Weighted cluster bounds for the Hubbard model on the anisotropic triangular lattice at n = 7/4

Spin-½ electrons move on an infinite two-dimensional lattice. The bond vectors, in the lattice basis, are of two types:
  α (sides): (1,0), (0,1), with t = 1
  β (one diagonal): (1,1), with t = 0.8
Each site has six bonds.

  H = −Σ_bonds t T_ij + Σ_sites U d_i,

with T_ij = Σ_σ (c†_iσ c_jσ + h.c.), n_i = n_i↑ + n_i↓ and d_i = n_i↑ n_i↓. Here U = 5. There are n = 7/4 electrons per site, and e is the ground-state energy per site. How well do clusters of 2 to 8 sites, and stars, bound e from below?

Bounds are rounded outwards (lower ones down, upper ones up), and levels are rounded down unless marked “about”; a tiny safety margin can shift even round values. Unless stated otherwise, gaps and percentages come from the printed numbers.

Single bonds. Sharing each site's terms equally among its bonds writes H − μ Σ n_i, with μ = 11, as a sum of two-site operators h.
  α, 2 per cell: h = −T_12 + (5/6)(d_1 + d_2) − (11/6)(n_1 + n_2). Its covalent and even ionic singlets form [[−11/3, −2], [−2, −17/6]]. With N = 0 to 4 electrons the lowest levels are 0, −17/6, −3.25 − (1/12)√601 ≥ −5.2930, −17/3 and −17/3.
  β, 1 per cell: h = −0.8 T_12 + (5/6)(d_1 + d_2) − (11/6)(n_1 + n_2). Its covalent and even ionic singlets form [[−11/3, −1.6], [−1.6, −17/6]]. The levels are 0, −79/30, −4.9034, −82/15 and −17/3.
A cell has ⟨Σ n_i⟩ = 1.75, so e ≥ 2 × (−5.6667) − 5.6667 + 11 × 1.75 = 2.2499.

Stars. Give each site its own terms, with μ = 7, and half of each of its bonds. Its neighbours then enter through a single orbital 2, with hopping ½√(Σt²).
  Σt² = 4 × 1² + 2 × 0.8², so h = −√1.32 T_12 + 5 d_1 − 7 n_1, with lowest levels 0, −3.5 − 0.1√1357 ≥ −7.1838, −9.9744, −8 − 0.2√58 ≥ −9.5232 and −9 for N = 0 to 4.
So e ≥ −9.9744 + 7 × 1.75 = 2.2756.

Upper bounds come from trial states. Uncorrelated sites, filled at random so as to minimize just the on-site terms, have energy 3.75. A Hartree–Fock state (local spins up to 0.12, a net spin of 0.12 per site) gives e ≤ 3.1657. Separate strips holding 5/6 of the bonds, in matrix-product states of bond dimension 50, give e ≤ 3.1912. A gap is the distance from a lower bound to 3.1657, relative to the energy 3.75 − 3.1657 = 0.5843 gained over the uncorrelated sites.

Anderson's clusters. Averaging a ground state over the lattice's symmetries keeps its energy and gives equivalent terms equal means. So if a cluster operator h has the same total coefficient, for each type of term, as one cell of H − μ Σ n_i, then e − 1.75μ = ⟨h⟩, which is at least the lowest level λ of h over all sectors of particle number and Sᶻ. Each bound has its own best μ, and a cluster's means refer to a mixture of the lowest states of h with the right density. The table gives the lower bound on e when each total is shared equally, and when the shares are optimized. Sites are named by position, so 10 is the site at (1,0).
row | sites | shape | bonds | largest sector | equal weights | optimized | gap | seconds
(a) | 00 01 11 | triangle | 2α 1β | 9 | 2.9477 | 3.0374 | 22% | <0.1
(b) | 00 01 10 11 | two triangles | 4α 1β | 36 | 2.9499 | 3.0374 | 22% | <0.1
(c) | 00 01 02 11 12 | three triangles | 5α 2β | 100 | 2.9555 | 3.0374 | 22% | 0.1
(d) | 00 01 02 10 11 12 | four triangles | 7α 2β | 400 | 2.9531 | 3.0374 | 22% | 0.3
(e) | 00 01 10 11 12 21 | four triangles | 6α 3β | 400 | 2.9325 | 3.0374 | 22% | 0.3
(f) | 00 01 10 11 12 21 22 | six triangles | 8α 4β | 1225 | 2.9750 | 3.0411 | 21% | 1
(g) | 00 01 02 10 11 12 21 22 | seven triangles | 10α 4β | 4900 | 2.9802 | 3.0412 | 21% | 8
With equal weights (d) and (e) each lose to some smaller cluster. Optimized, (a) with 3 sites beats every equal-weight row.

Number the sites as listed, from 1. Row (f) has bonds α 12 13 24 34 45 46 57 67, β 14 25 36 47. In its certificate, at μ = 7.64, h is the sum over rows of the coefficient times the average of the operators.
operators | equal share | mean at equal shares (uncertified) | optimized coefficient, rounded
T_ij on α bonds, total −2:
  T_12, T_13, T_57, T_67 | 1/2 | 0.35 | −0.67
  T_24, T_34, T_45, T_46 | 1/2 | 0.37 | −1.33
T_ij on β bonds, total −0.8:
  T_14, T_47 | 1/2 | −0.02 | −0.49
  T_25, T_36 | 1/2 | 0.16 | −0.31
d_i, total 5:
  d_1, d_7 | 2/7 | 0.82 | 2.16
  d_2, d_3, d_5, d_6 | 4/7 | 0.76 | 2.3
  d_4 | 1/7 | 0.56 | 0.54
n_i, total −7.64:
  n_1, n_7 | 2/7 | 1.82 | −2.57
  n_2, n_3, n_5, n_6 | 4/7 | 1.76 | −3.59
  n_4 | 1/7 | 1.56 | −1.48
With 0, 1, 2, … electrons the lowest levels are about 0.00, −2.16, −4.18, −5.49, −6.60, −7.59, −8.49, −9.12, −9.63, −9.96, −10.17, −10.296, −10.333, −10.331, −10.28. The proved minimum gives e ≥ −10.3334 + 7.64 × 1.75 = 3.0366. A separate certificate, not shown, has less rounded coefficients, and its own minimum over all particle numbers gives 3.0411. Equal weights let ⟨n_1⟩ exceed ⟨n_4⟩ by 0.26, and the optimum brings both to about 1.75.

Reweighting (f) gains 0.0661, or 35% of its gap at equal weights. By the unrounded bounds of separate runs, reweighting only T_ij gives 21% of that gain, only d_i gives 2% and only n_i gives 2%. Reweighting all but T_ij gives 4%, all but d_i gives over 99% and all but n_i gives over 99%.

The gap 0.1246 of (f) splits among the terms of H by the difference of their uncertified means:
term | coefficient per site | mean in the bound | in the best trial state | part of the gap
T_ij on α bonds | −2 | 0.326 | 0.270 | 0.112
T_ij on β bonds | −0.8 | 0.073 | 0.055 | 0.014
d_i | 5 | 0.7502 | 0.7500 | −0.001

Result: 3.0412 ≤ e ≤ 3.1657, a gap of 21%. The lower bound comes from row (g), by a separate certificate that is not shown.